Raising a 2-RDM bound without knowing the answer: the valence electrons of BeSi at 1.75 Å

BeSi, with its nuclei 1.75 Å apart along z. We keep 6 electrons in 8 delocalized ROHF/cc-pVTZ orbitals of the triplet, named by their main parts, and freeze the other 12. Filled in the mean field: 1 = sp(Si) + σ(Be–Si), 2 = sp(Si) − σ(Be–Si). Half filled: 3 = πx(Be–Si), 4 = πy(Be–Si). Empty: 5 = sp(Be) + σ*(Be–Si), 6 = πx*(Be–Si), 7 = πy*(Be–Si), 8 = sp(Be) − σ*(Be–Si).

H = Σ h_pq E_pq + ½ Σ (pq|rs)(E_pq E_rs − δ_qr E_ps), where E_pq = a_p†a_q + b_p†b_q, and a and b annihilate up and down electrons. Our bounds are for this finite model, defined by these rounded integrals, with h_pq = h_qp, (pq|rs) = (qp|rs) = (rs|pq) and all others zero. Repulsion integrals under 15 were replaced by their mean field. All energies are in millihartree.
h11 = −2283, h22 = −1788, h33 = −1783, h44 = −1783, h55 = −1491, h66 = −1504, h77 = −1504, h88 = −1350, h12 = 43, h15 = 163, h18 = −148, h25 = −153, h28 = −124, h36 = 98, h47 = 98, h58 = 132
(11|11) = 429, (11|22) = 329, (11|33) = 354, (11|44) = 354, (11|55) = 282, (11|66) = 317, (11|77) = 317, (11|88) = 365, (22|22) = 329, (22|33) = 287, (22|44) = 287, (22|55) = 256, (22|66) = 283, (22|77) = 283, (22|88) = 299, (33|33) = 332, (33|44) = 300, (33|55) = 260, (33|66) = 302, (33|77) = 279, (33|88) = 313, (44|44) = 332, (44|55) = 260, (44|66) = 279, (44|77) = 302, (44|88) = 313, (55|55) = 361, (55|66) = 291, (55|77) = 291, (55|88) = 290, (66|66) = 312, (66|77) = 285, (66|88) = 300, (77|77) = 312, (77|88) = 300, (88|88) = 337
(12|12) = 65, (13|13) = 67, (14|14) = 67, (15|15) = 29, (16|16) = 24, (17|17) = 24, (18|18) = 45, (23|23) = 21, (24|24) = 21, (25|25) = 56, (26|26) = 39, (27|27) = 39, (28|28) = 30, (34|34) = 16, (36|36) = 67, (38|38) = 19, (47|47) = 67, (48|48) = 19, (56|56) = 26, (57|57) = 26, (58|58) = 34, (68|68) = 23, (78|78) = 23
(11|12) = −29, (11|15) = −59, (11|18) = 40, (11|25) = 43, (11|28) = 38, (11|36) = −24, (11|47) = −24, (11|58) = −26, (22|12) = 25, (22|18) = 15, (22|25) = 48, (22|36) = −30, (22|47) = −30, (22|58) = −24, (33|12) = −19, (33|15) = −35, (33|18) = 24, (33|25) = 20, (33|28) = 33, (33|58) = −16, (44|12) = −19, (44|15) = −35, (44|18) = 24, (44|25) = 20, (44|28) = 33, (44|58) = −16, (55|12) = −46, (55|25) = −47, (55|28) = 20, (55|36) = 45, (55|47) = 45, (55|58) = 44, (66|12) = −20, (66|28) = 30, (77|12) = −20, (77|28) = 30, (88|12) = −28, (88|15) = −36, (88|18) = 22, (88|25) = 17, (88|28) = 30
(12|15) = 21, (12|18) = 18, (12|25) = 34, (12|28) = −30, (12|36) = −48, (12|47) = −48, (12|58) = −21, (13|26) = −40, (13|68) = −33, (14|27) = −40, (14|78) = −33, (16|23) = −19, (16|38) = −17, (17|24) = −19, (17|48) = −17, (18|25) = 15, (18|36) = −36, (18|47) = −36, (18|58) = −17, (25|36) = −44, (25|47) = −44, (25|58) = −35, (26|68) = 19, (27|78) = 19, (28|36) = 19, (28|47) = 19, (36|47) = 52, (36|58) = 29, (47|58) = 29

We want a good lower bound on the energy E of the lowest triplet, and will compare with a trial state only at the end. The variational 2-RDM (two-electron reduced density matrix) lower bound, or bootstrap, is a semidefinite program. Its unknowns are the one- and two-body moments (expectation values), and it minimizes ⟨H⟩ under conditions that the true state meets. The moments that it finds, the minimizer, need not be those of any state. They can be taken real, and averaged over spin rotations and the changes of orbitals' signs that leave H unchanged. For an open shell, averaging over rotations makes the program smaller but the bound weaker. We start with the sum rules ⟨N⟩ = 6, ⟨E_pq N⟩ = 6⟨E_pq⟩ and ⟨S²⟩ = 2, and with ⟨O†O⟩ ≥ 0 for every O that removes two electrons (the P condition), adds two (Q) or moves one (G). At each step we try further conditions, going on to larger ones, up to a limit, if none gains much. We shortlist them by their results, and from that list keep the cheapest that gains at least half as much as the best.

For orbital 1, say, α1 = a1†a1, β1 = b1†b1, α1′ = 1 − α1, n1 = E11, m1 = 2 − n1, q1 = n1 − 1, S1 is its spin, and z1, s1 and d1 project on zero, single and double occupation. Numbers are computed in floating point unless they are called proved. Proved bounds are rounded outwards. Unproved energies and gains can be off by 1 in their last digit, as we round them so that they add up. Working uses the printed numbers, an expectation value given without working uses the unrounded moments, and a 0 may be a small number rounded.

Step 1. P, Q and G give −7165.446. We show a few of the moments, rounded, in units of 10⁻⁴.
moment | meaning | minimizer
m2 | holes in orbital 2 | 2170
n5 | electrons in orbital 5 | 1645
m1 | holes in orbital 1 | 572
m2n5 | holes in orbital 2 times electrons in orbital 5 | 2408
m1m2 | holes in orbital 1 times holes in orbital 2 | 846
m2n6 | holes in orbital 2 times electrons in πx*(Be–Si) | 685
S3·S4 | spin correlation of πx(Be–Si) and πy(Be–Si) | 2462
S2·S3 | spin correlation of orbital 2 and πx(Be–Si) | 448
S2·S4 | spin correlation of orbital 2 and πy(Be–Si) | 448
E52² | a pair from orbital 2 to orbital 5 | −2715
E52E63 | electrons from orbital 2 to orbital 5 and from πx(Be–Si) to πx*(Be–Si) | 1943
E52E74 | electrons from orbital 2 to orbital 5 and from πy(Be–Si) to πy*(Be–Si) | 1943

Erdahl's T1 condition is ⟨O†O + OO†⟩ ≥ 0 for any sum O of products of three annihilators. The three-body terms cancel. T2 is like T1, but for products of a creator followed by two annihilators. The negative eigenvalues of the whole T1 matrix, over spin orbitals, add up to −5927 in those units, with most weight on products of the orbitals 235 (8%), 245 (8%), 234 (4%) and 345 (4%). Those of T2 add up to −29015, led by 6†26 (2%), 7†27 (2%), 2†23 (2%) and 2†24 (2%).

To find the numbered tests, we scan thousands of simple inequalities at the minimizer, and pick a few that it breaks, favouring short ones with a large estimated gain.

(1) The spin of πx(Be–Si) can couple to orbital 2 only while that holds one electron, and S2·S3 is −¾ in a singlet and ¼ in a triplet. So S2·S3 ≤ ¼ s2.
⟨¼ s2 − S2·S3⟩ = ¼(1075) − 448 ≈ −179, which is impossible.

(2) This tests the spins and occupations of orbitals 2, 4 and 5 with the T1 operators u = a2b4a5 and v = b2a4a5, writing (u,v) for ⟨u†v + vu†⟩.
(u,u) = ⟨α2β4α5 + α2′β4′α5′⟩ = ⟨¼ m2 + ¼ n5 − ¼ m2q4 − ¼ m2n5 + ¼ q4n5 − ⅓ S2·S4 + ⅓ S2·S5 − ⅓ S4·S5⟩ = ¼(2170) + ¼(1645) − ¼(31) − ¼(2408) + ¼(−195) − ⅓(448) + ⅓(−393) − ⅓(−157) ≈ 67
(v,v) = ⟨β2α4α5 + β2′α4′α5′⟩ = ⟨¼ m2 + ¼ n5 − ¼ m2q4 − ¼ m2n5 + ¼ q4n5 − ⅓ S2·S4 − ⅓ S2·S5 + ⅓ S4·S5⟩ = ¼(2170) + ¼(1645) − ¼(31) − ¼(2408) + ¼(−195) − ⅓(448) − ⅓(−393) + ⅓(−157) ≈ 225
(u,v) = ⟨−a2†b4†b2a4⟩ = ⟨⅔ S2·S4⟩ = ⅔(448) ≈ 299
For O = u − v, (O,O) = 67 + 225 − 2(299) = −306, which is impossible.

T2′ extends T2 by letting each of its two squares add its own single annihilators, on any of the same orbitals, to O. Braces limit O to some orbitals. Three sets in braces give the orbitals for each of O's three factors. Doublet or quartet limits O to that spin. We can ask that a few orbitals have a positive reduced density matrix, with only the electron numbers and spins that the other orbitals can complete. Its higher moments are new unknowns, shared with any other condition on those orbitals. The Brillouin conditions are ⟨[H, E_pq]⟩ = 0, which holds in any eigenstate.
A condition's cost is its number of Lagrange multipliers: one for an equation or inequality, and r(r + 1)/2 for each spin block with r rows, which makes 6304 for P, Q and G. Its least eigenvalue is that of its matrix at the current minimizer, in the moments' units, with a row for each distinct product of operators. Its gain is the rise in the bound when we add it and solve again. A density matrix has a row for each allowed state. Higher moments are chosen to make the least eigenvalue as large as possible, even where kept conditions share them.
To search for good orbitals for a type of condition, we estimate the gains of many choices, solve with up to three of the most promising, and list the best. Other candidates may just take the orbitals of a numbered test. In all we solve with 14 conditions, and list 10.
condition | cost | least eigenvalue | gain
(1) alone | 1 | – | 0.248
(2) alone | 1 | – | 0.163
T1 on {2}{4}{5} | 4 | −172 | 0.200
density matrix of {2,3} | 15 | −90 | 0.248
Brillouin conditions | 28 | – | 0.000
T2′ on {3,4} | 81 | −273 | 0.154
quartet T2 on {6,7,8}†{3,6,7}{4,6,7} | 171 | −77 | 0.501
density matrices of {1,3,4} and {3,4,5} | 208 | −16 | 0.243
T2 on {1,2,8}†{1,2}{3,6} | 378 | −145 | 0.921
T1 on {1,2}{3,4,6,7}{3,4,6,7} | 606 | −133 | 1.944
Nothing comes from the Brillouin conditions, since P, Q and G are the same in any orbitals, so that no rotation of the minimizer can lower its energy. We keep T1 on {1,2}{3,4,6,7}{3,4,6,7}, and the bound rises to −7163.502.

Step 2. From here on we mostly pick moments that have changed a lot, or that a test below depends on.
moment | meaning | last minimizer | minimizer
m2 | holes in orbital 2 | 2170 | 2074
s3 | πx(Be–Si) singly occupied | 9326 | 9596
s4 | πy(Be–Si) singly occupied | 9326 | 9596
S6·S8 | spin correlation of πx*(Be–Si) and orbital 8 | −39 | −55
E52E63 | electrons from orbital 2 to orbital 5 and from πx(Be–Si) to πx*(Be–Si) | 1943 | 2027

The negative eigenvalues of T1 add up to −3723, led by 235 (6%), 245 (6%), 225 (5%) and 125 (5%). Those of T2 add up to −23771, led by 1†12 (2%), 6†26 (2%), 7†27 (2%) and 2†16 (2%).

(3) The spin of πy(Be–Si) can couple to orbital 2 only while that holds one electron. So S2·S4 ≤ ¼ s2.
⟨¼ s2 − S2·S4⟩ = ¼(1176) − 370 = −76, which is impossible.

(4) The spin of orbital 8 can't pair fully with πx*(Be–Si) and πy*(Be–Si) at once. They have spin j ≤ 1, and its product with a spin ½ is at least −(j + 1)/2. So S8·(S6 + S7) ≥ −s8.
⟨s8 + S6·S8 + S7·S8⟩ = 65 + (−55) + (−55) = −45, which is impossible.

We solve with 15 conditions, and list 11.
condition | cost | least eigenvalue | gain
(4) alone | 1 | – | 0.066
(3) alone | 1 | – | 0.071
density matrix of {2,4} | 15 | −38 | 0.071
Brillouin conditions | 28 | – | 0.006
T2′ on {1,2} | 81 | −21 | 0.034
density matrix of {6,7,8} | 104 | −1.4 | 0.124
density matrix of {1,2,8} | 104 | −2.6 | 0.836
quartet T2 on {1,2,5,8} | 300 | −51 | 1.244
T2 on {1,2,8}†{1,2}{3,6} | 378 | −66 | 0.216
density matrices of {1,2,5}, {1,2,8}, {2,3,5} and {2,4,5} | 416 | −17 | 2.172
T1 on {2,3}{2,3,4,5}{1,3,4,5,6} | 1008 | −128 | 0.448
We keep quartet T2 on {1,2,5,8}, and the bound rises to −7162.258.

Step 3.
moment | meaning | last minimizer | minimizer
m2n5 | holes in orbital 2 times electrons in orbital 5 | 2282 | 2387
S3·S5 | spin correlation of πx(Be–Si) and orbital 5 | −129 | −171
S4·S5 | spin correlation of πy(Be–Si) and orbital 5 | −129 | −171
E52² | a pair from orbital 2 to orbital 5 | −2456 | −2611
E52m2 | an electron from orbital 2 to orbital 5, times holes in orbital 2 | 636 | 677

The negative eigenvalues of T1 add up to −3522, led by 235 (8%), 245 (8%), 225 (7%) and 125 (5%). Those of T2 add up to −20761, led by 6†26 (2%), 7†27 (2%), 3†25 (2%) and 4†25 (2%).

(5) This tests the amplitude for moving two electrons from πx(Be–Si) to orbitals 2 and 5 with the T1 operators u = a2b2a5, v = a2a3b3, w = a2a4b4 and x = a2a5b5.
(u,u) = ⟨α2β2α5 + α2′β2′α5′⟩ = ⟨½ n5 + z2 − ½ m2n5⟩ = 85
(v,v) = ⟨α2α3β3 + α2′α3′β3′⟩ = ⟨½ + ½ q3 − ½ s3 − ½ m2q3⟩ = 252
(w,w) = ⟨α2α4β4 + α2′α4′β4′⟩ = ⟨½ + ½ q4 − ½ s4 − ½ m2q4⟩ = 252
(x,x) = ⟨α2α5β5 + α2′α5′β5′⟩ = ⟨½ m2 + d5 − ½ m2n5⟩ = 216
(u,v) = ⟨−a5†b2†b3a3⟩ = ⟨−½ E23E53⟩ = −136
(u,w) = ⟨−a5†b2†b4a4⟩ = ⟨−½ E24E54⟩ = −136
(u,x) = ⟨b5†b2α2′ − b5†b2α5⟩ = ⟨−½ E52n5 + ½ E52m2⟩ = 35
(v,w) = ⟨a4†b4†b3a3⟩ = ⟨½ E43²⟩ = 45
(v,x) = ⟨a5†b5†b3a3⟩ = ⟨½ E53²⟩ = 142
(w,x) = ⟨a5†b5†b4a4⟩ = ⟨½ E54²⟩ = 142
For O = 3u + 2v + 2w − 2x, (O,O) = 9(85) + 4(252) + 4(252) + 4(216) + 12(−136) + 12(−136) − 12(35) + 8(45) − 8(142) − 8(142) = −1951, which is impossible.

(6) This tests the amplitude for moving two electrons from πx(Be–Si) to orbitals 2 and 5 with the T2′ operators u = E32a5, v = a2E23, w = m2a3 and x = E35a2.
(u,u) = ⟨½ m2 + ½ n5 + ½ m2q3 − ½ m2n5 − ½ q3n5 − 2 S2·S3⟩ = −131, which is already impossible
(v,v) = ⟨m2 − z2 − 2 S2·S3⟩ = 827
(w,w) = ⟨m2 + 2 z2⟩ = 3023
(x,x) = ⟨½ m2 + ½ n5 + ½ m2q3 − ½ m2n5 − ½ q3n5 − 2 S3·S5⟩ = 964
(u,v) = ⟨−½ E23E53⟩ = −136
(u,w) = ⟨½ E23E53⟩ = 136
(u,x) = ⟨−¼ m2 − ¼ n5 − ¼ m2q3 + ¼ m2n5 + ¼ q3n5 + S2·S3 − S2·S5 + S3·S5⟩ = 316
(v,w) = ⟨½ m2 + z2⟩ = 1512
(v,x) = ⟨E23E53⟩ = 271
(w,x) = ⟨½ E23E53⟩ = 136
For O = 5u + 4v − 2w − x, (O,O) = 25(−131) + 16(827) + 4(3023) + 964 + 40(−136) − 20(136) − 10(316) − 16(1512) − 8(271) + 4(136) = −14123, which is impossible.

We solve with 15 conditions, and list 11.
condition | cost | least eigenvalue | gain
(6) with any coefficients | 10 | −343 | 0.161
Brillouin conditions | 28 | – | 0.010
T1 on {2}{3,4,5}{2,3,4,5} | 84 | −95 | 0.275
density matrix of {2,3,5} | 104 | −21 | 0.356
T1 on {2,3}{3,4}{1,4,5} | 218 | −110 | 0.390
T1 on {2,3,4,5} | 220 | −109 | 0.343
density matrices of {1,2,5}, {2,3,5}, {2,4,5} and {6,7,8} | 416 | −21 | 1.133
density matrices of {1,2,5}, {1,2,8}, {2,3,5} and {2,4,5} | 416 | −21 | 1.545
T2′ on {2,3,5} | 606 | −222 | 0.218
density matrix of {2,3,5,6} | 879 | −6.9 | 1.344
quartet T2 on {2,3,5,6,8} | 1275 | −55 | 0.635
We keep the density matrices of {1,2,5}, {1,2,8}, {2,3,5} and {2,4,5}, and the bound rises to −7160.713.

Step 4.
moment | meaning | last minimizer | minimizer
S2·S3 | spin correlation of orbital 2 and πx(Be–Si) | 377 | 274
S2·S4 | spin correlation of orbital 2 and πy(Be–Si) | 377 | 274
S3·S4 | spin correlation of πx(Be–Si) and πy(Be–Si) | 2393 | 2444
E51 | an electron from orbital 1 to orbital 5 | −344 | −337
E43² | a pair from πx(Be–Si) to πy(Be–Si) | 90 | −87

The negative eigenvalues of T1 add up to −3012, led by 345 (6%), 336 (5%), 447 (5%) and 126 (4%). Those of T2 add up to −17658, led by 6†26 (3%), 7†27 (3%), 6†36 (2%) and 7†47 (2%).

(7) This tests the amplitude for moving two electrons from orbitals 1 and 2 to πy(Be–Si) and πy*(Be–Si) with the T2 operators u = E34a7, v = E43a7, w = E31a2 and x = E32a1.
(u,u) = ⟨½ + ½ q3 − ½ q4 − ½ q3q4 − ½ q3n7 + ½ q4n7 − 2 S3·S4⟩ = −68, which is already impossible
(v,v) = ⟨½ − ½ q3 + ½ q4 − ½ q3q4 + ½ q3n7 − ½ q4n7 − 2 S3·S4⟩ = 246
(w,w) = ⟨1 − ½ m1 − ½ m2 − q3 + ½ m1m2 + ½ m1q3 + ½ m2q3 − 2 S1·S3⟩ = 9006
(x,x) = ⟨1 − ½ m1 − ½ m2 − q3 + ½ m1m2 + ½ m1q3 + ½ m2q3 − 2 S2·S3⟩ = 8448
(u,v) = ⟨E43²⟩ = −87
(u,w) = ⟨½ E41E72⟩ = 735
(u,x) = ⟨½ E71E42⟩ = 58
(v,w) = 0
(v,x) = 0
(w,x) = ⟨−½ + ¼ m1 + ¼ m2 + ½ q3 − ¼ m1m2 − ¼ m1q3 − ¼ m2q3 − S1·S2 + S1·S3 + S2·S3⟩ = −4122
For O = 17u + 4v − 2w − x, (O,O) = 289(−68) + 16(246) + 4(9006) + 8448 + 136(−87) − 68(735) − 34(58) − 16(0) − 8(0) + 4(−4122) = −51516, which is impossible.

We solve with 11 conditions, and list 8.
condition | cost | least eigenvalue | gain
(7) alone | 1 | – | 0.101
(7) with any coefficients | 10 | −167 | 0.103
density matrices of {1,3,4}, {3,4,5}, {3,4,6} and {3,4,7} | 416 | −7.4 | 0.272
quartet T2 on {6,7,8}†{3,6,7,8}{4,6,7,8} | 465 | −48 | 0.319
density matrix of {2,3,5,6} | 879 | −2.4 | 1.093
density matrix of {3,4,6,7} | 879 | −2.3 | 0.799
quartet T2 on {2,4,5,7,8} | 1275 | −66 | 0.441
T1 on {1,3,4}{1,3,4}{2,3,4,5,6,7,8} | 1567 | −103 | 0.544
We keep the density matrix of {2,3,5,6}, and the bound rises to −7159.620.

Step 5.
moment | meaning | last minimizer | minimizer
d6 | πx*(Be–Si) doubly occupied | 165 | 82
q3 | excess electrons in πx(Be–Si) | −23 | −91
s4 | πy(Be–Si) singly occupied | 9589 | 9552
S3·S4 | spin correlation of πx(Be–Si) and πy(Be–Si) | 2444 | 2443
E52² | a pair from orbital 2 to orbital 5 | −2340 | −2590

The negative eigenvalues of T2 add up to −14947, led by 7†27 (3%), 7†47 (3%), 7†57 (2%) and 7†28 (2%).

(8) The spin of πx(Be–Si) can couple to πy(Be–Si) only while that holds one electron. So S3·S4 ≤ ¼ s4.
⟨¼ s4 − S3·S4⟩ = ¼(9552) − 2443 = −55, which is impossible.

The stability condition is ⟨[O†, [H, O]]⟩ ≥ 0 for every combination O of the E_pq, which keeps N and S and so can't lower the energy.
condition | cost | least eigenvalue | gain
density matrix of {3,4} | 15 | −27 | 0.053
Brillouin conditions | 28 | – | 0.007
(8) for every choice of orbitals | 56 | – | 0.053
T2 on {1,3,4,5}†{1,3}{3,4} | 484 | −130 | 0.197
density matrix of {3,4,6,7} | 879 | −2.6 | 0.681
density matrices of {1,3,4,5} and {3,4,6,7} | 1758 | −2.6 | 1.104
quartet T2 on {2,4,7,8}†{1,4,5,7,8}{2,4,5,7,8} | 1830 | −69 | 0.824
stability condition | 2080 | – | 0.000
We keep the density matrix of {3,4,6,7}, and the bound rises to −7158.939.

We stop here, at our limit of five steps.

How much is still missing? The bound has risen by 6.507, while the sum of T2's negative eigenvalues, in units of 10⁻³, has gone from −2901 to −1215. But that sum can't see what T2 itself misses, so a small one doesn't mean a small gap. To know, we need an upper bound.
A configuration lists the number of electrons in each orbital. The upper bound comes from a trial state, here the lowest triplet eigenvector, at −7140.442. Its main configurations, with their weights rounded down, are 22110000 90.2%, 20112000 1.8%, 21111000 1.6%, 21011100 1.4%, 21101010 1.4%, 11210100 0.56%. So the gap was 25.004 and is now 18.497, with 26% of it closed.

These five additions cost 3080. Leaving out each addition in turn would lose 0.594, 0.677, 1.361, 0.975 and 0.681. For comparison, P, Q and G would leave 16.554 with all of T1 at a cost of 15792, or 2.298 with all of T2′ at a cost of 164856.

For the member of the multiplet with Sz = S, which S₊ annihilates, instead of the average over rotations, P, Q and G alone would cost 18200 and leave an energy gap of 10.212.

For the conditions that we kept, the Lagrange multipliers write H as a constant plus terms with nonnegative expectation values (a sum-of-squares certificate, too long to print). Rounding them and the trial state, checking in exact arithmetic and rounding the result outwards proves −7158.940 ≤ E ≤ −7140.442.
Evaluating the certificate in the trial state shows where the remaining gap is, rounded so as to add up: 2.690 in P, 1.811 in Q, 9.444 in G, 0.719 in T1 on {1,2}{3,4,6,7}{3,4,6,7}, 1.026 in quartet T2 on {1,2,5,8}, 1.278 in the density matrices of {1,2,5}, {1,2,8}, {2,3,5} and {2,4,5}, 0.724 in the density matrix of {2,3,5,6} and 0.805 in the density matrix of {3,4,6,7}.